Exactly solvable pieces for the spin-3/2 Heisenberg model on the ruby lattice with centred triangles, J = (1/4, 1/2, 1)

Spins 3/2 sit on the infinite ruby lattice with centred triangles. Its 2D cell has eight sites (A1 to A6, B1, B2), and A6(0,1) is A6 shifted by (0,1) cells. Each cell's 18 bonds form three symmetry classes:
class 1, J₁ = 1/4: A1–A2, A1–A5, A2–A5, A3–A4, A3–A6, A4–A6 (making triangles)
class 2, J₂ = 1/2: A1–A3, A1–A6(0,1), A2–A3(1,0), A2–A4(0,1), A4–A5, A5–A6(1,0) (making hexagons)
class 3, J₃ = 1: A1–B2, A2–B2, A3–B1, A4–B1, A5–B2, A6–B1 (spokes, making three-arm stars)
H = Σ J Sᵢ·Sⱼ counts each bond once, with ħ = 1. Bound the ground-state energy per site, e.

Decimal bounds are rounded outwards (lower ones down, upper ones up). Gaps and percentages come from the printed numbers.

Let cₖ be the mean of ⟨S·S⟩ over class k. The classes have 3/4, 3/4 and 3/4 bonds per site, so e = (3/16)c₁ + (3/8)c₂ + (3/4)c₃. An operator inequality on a small piece, averaged over its symmetry copies, constrains c₁, c₂ and c₃ in any state. Minimizing e under such constraints gives a lower bound. A piece's sites are numbered as listed, and a sum of spins shares its letter with its quantum number.

Single bonds allow −15/4 ≤ c₁, c₂, c₃ ≤ 9/4, so e ≥ −315/64, with the optimum c = (−15/4, −15/4, −15/4).

Stars.
(a) On the three-arm star {B1, A3, A4, A6}, K = S₂+S₃+S₄ and T = S₁+K give S₁·K = (1/2)T(T+1) − (1/2)K(K+1) − 15/8, with minimum −33/4 at (K, T) = (9/2, 3) (next −27/4 at (7/2, 2), then −21/4 at (5/2, 1)). Its three bonds of class 3 give 3c₃ ≥ −33/4, which the last optimum's −45/4 violates.
(b) On the four-arm star {A1, A2, A3, B2, A6(0,1)}, K = S₂+S₃+S₄+S₅ and T = S₁+K give S₁·K = (1/2)T(T+1) − (1/2)K(K+1) − 15/8, with minimum −21/2 at (K, T) = (6, 9/2) (next −9 at (5, 7/2), then −15/2 at (4, 5/2)). Its bonds 1–2 (class 1), 1–3, 1–5 (class 2) and 1–4 (class 3) give c₁ + 2c₂ + c₃ ≥ −21/2, which the last optimum's −15 violates.
By (a) and (b), e = (3/16)(3c₃) + (3/16)(c₁ + 2c₂ + c₃) ≥ −99/64 − 63/32 = −225/64, now at c = (−9/4, −11/4, −11/4).

Simplices.
(c) On the triangle {A1, A5, B2}, T = S₁+S₂+S₃ gives S₁·S₂ + S₁·S₃ + S₂·S₃ = (1/2)T(T+1) − 45/8, with minimum −21/4 at T = 1/2 (next −15/4 at 3/2, then −5/4 at 5/2). Its bonds 1–2 (class 1) and 1–3, 2–3 (class 3) give c₁ + 2c₃ ≥ −21/4, which the last optimum's −31/4 violates.
The new optimum also rests on a piece of an earlier kind.
(d) The three-arm star {A1, A3, B2, A6(0,1)} has the levels of (a). Its bonds 1–2, 1–4 (class 2) and 1–3 (class 3) give 2c₂ + c₃ ≥ −33/4, which the last optimum's −33/4 just meets.
By (a), (d) and (c), e = (1/16)(3c₃) + (3/16)(2c₂ + c₃) + (3/16)(c₁ + 2c₃) ≥ −33/64 − 99/64 − 63/64 = −195/64, now at c = (1/4, −11/4, −11/4).

Complete multipartite pieces gain nothing, as c = (1/4, −11/4, −11/4) still satisfies both inequalities kept for these pieces: 2c₁ + 2c₃ ≥ −12, from equal weights on the square {A1, A2, A5, B2} (opposite corners first); and 2c₁ + 2c₂ ≥ −12, from equal weights on the square {A1, A4, A3, A5} (opposite corners first).

Pieces with weighted inner bonds.
(e) On the tetrahedron {B1, A3, A4, A6}, K = S₂+S₃+S₄ and T = S₁+K give 3S₁·K + S₂·S₃ + S₂·S₄ + S₃·S₄ = (3/2)T(T+1) − K(K+1) − 45/4, with minimum −18 at (K, T) = (7/2, 2) and (9/2, 3) (next −17 at (5/2, 1), then −15 at (3/2, 0)). Its bonds 2–3, 2–4, 3–4 (class 1) and 1–2, 1–3, 1–4 (class 3), counted with their weights, give 3c₁ + 9c₃ ≥ −18, which the last optimum's −24 violates.
By (d) and (e), e = (3/16)(2c₂ + c₃) + (1/16)(3c₁ + 9c₃) ≥ −99/64 − 9/8 = −171/64, now at c = (9/4, −11/4, −11/4).

Trial states give upper bounds.
Put A3, A4, A6 and B2 down and A1, A2, A5 and B1 up in every cell. Then 0 of 6, 6 of 6 and 6 of 6 bonds are antiparallel, so c = (9/4, −9/4, −9/4) and e ≤ −135/64 < −2.1093.
On each antiparallel bond, with i up and j down, now apply exp(−2iθ SˣᵢSʸⱼ), and write s = sin θ, u = cos θ. These gates commute, and a partner of spin S shortens a site's mean spin by u^(2S). Summing 2S over a site's partners gives m = 9. With g = uᵐ⁻¹, a gated bond's ⟨S·S⟩ is multiplied by gᵢgⱼ + s(gᵢ + gⱼ), and any other's by u^(2S) for each partner that its ends don't share:
  c₁ = (9/4)u¹²
  c₂ = −(9/4)u¹⁶ − (9/2)su⁸
  c₃ = −(9/4)u¹⁶ − (9/2)su⁸
At s = 0.13, c ≈ (2.0313, −2.5096, −2.5096) and e ≤ −2.4424.

Each row keeps the pieces above it, except in the last column. Gaps run from the exact fractions above to the −2.4424 of the gated state, relative to its magnitude.
pieces added | inequalities kept for these pieces (the strongest for each left side) | e ≥ | gap | e ≥ from these and single bonds
single bonds | 6 | −4.9219 | 102% | −4.9219
stars | 14 | −3.5157 | 44% | −3.5157
simplices | 3 | −3.0469 | 25% | −3.7969
complete multipartite pieces | 2 | −3.0469 | 25% | −4.6407
pieces with weighted inner bonds | 132 | −2.6719 | 9.4% | −2.9532
The last column also rests on:
  2c₁ + 4c₂ + 5c₃ ≥ −93/4, from weights 3 (4–5) and 2 (1–2, 1–3, 1–4, 1–5) on the 5-site piece {A1, A3, A6(0,1), A2, B2}
  for simplices, e = (3/8)c₂ + (3/8)c₃ + (3/16)(c₁ + 2c₃) ≥ −45/32 − 45/32 − 63/64 = −243/64
  for complete multipartite pieces, e = (3/8)c₂ + (9/16)c₃ + (3/32)(2c₁ + 2c₃) ≥ −45/32 − 135/64 − 9/8 = −297/64
  for pieces with weighted inner bonds, e = (3/32)(−c₁) + (1/32)(3c₁ + 9c₃) + (3/32)(2c₁ + 4c₂ + 5c₃) ≥ −27/128 − 9/16 − 279/128 = −189/64
Of the inequalities kept in all rows together, 143 aren't printed above, as no bound in the table needs them.

So −2.6719 ≤ e ≤ −2.4424. The gated state leaves slack 0.7212 in (d) and 1.5075 in (e). Multiplied by 3/16 and 1/16, that is 59% and 41% of the gap of 0.2295. With e ≤ −2.4424, single bonds and the lettered inequalities force c₁ ≥ −3.474; −3.704 ≤ c₂ ≤ −2.138; −2.750 ≤ c₃ ≤ −0.842.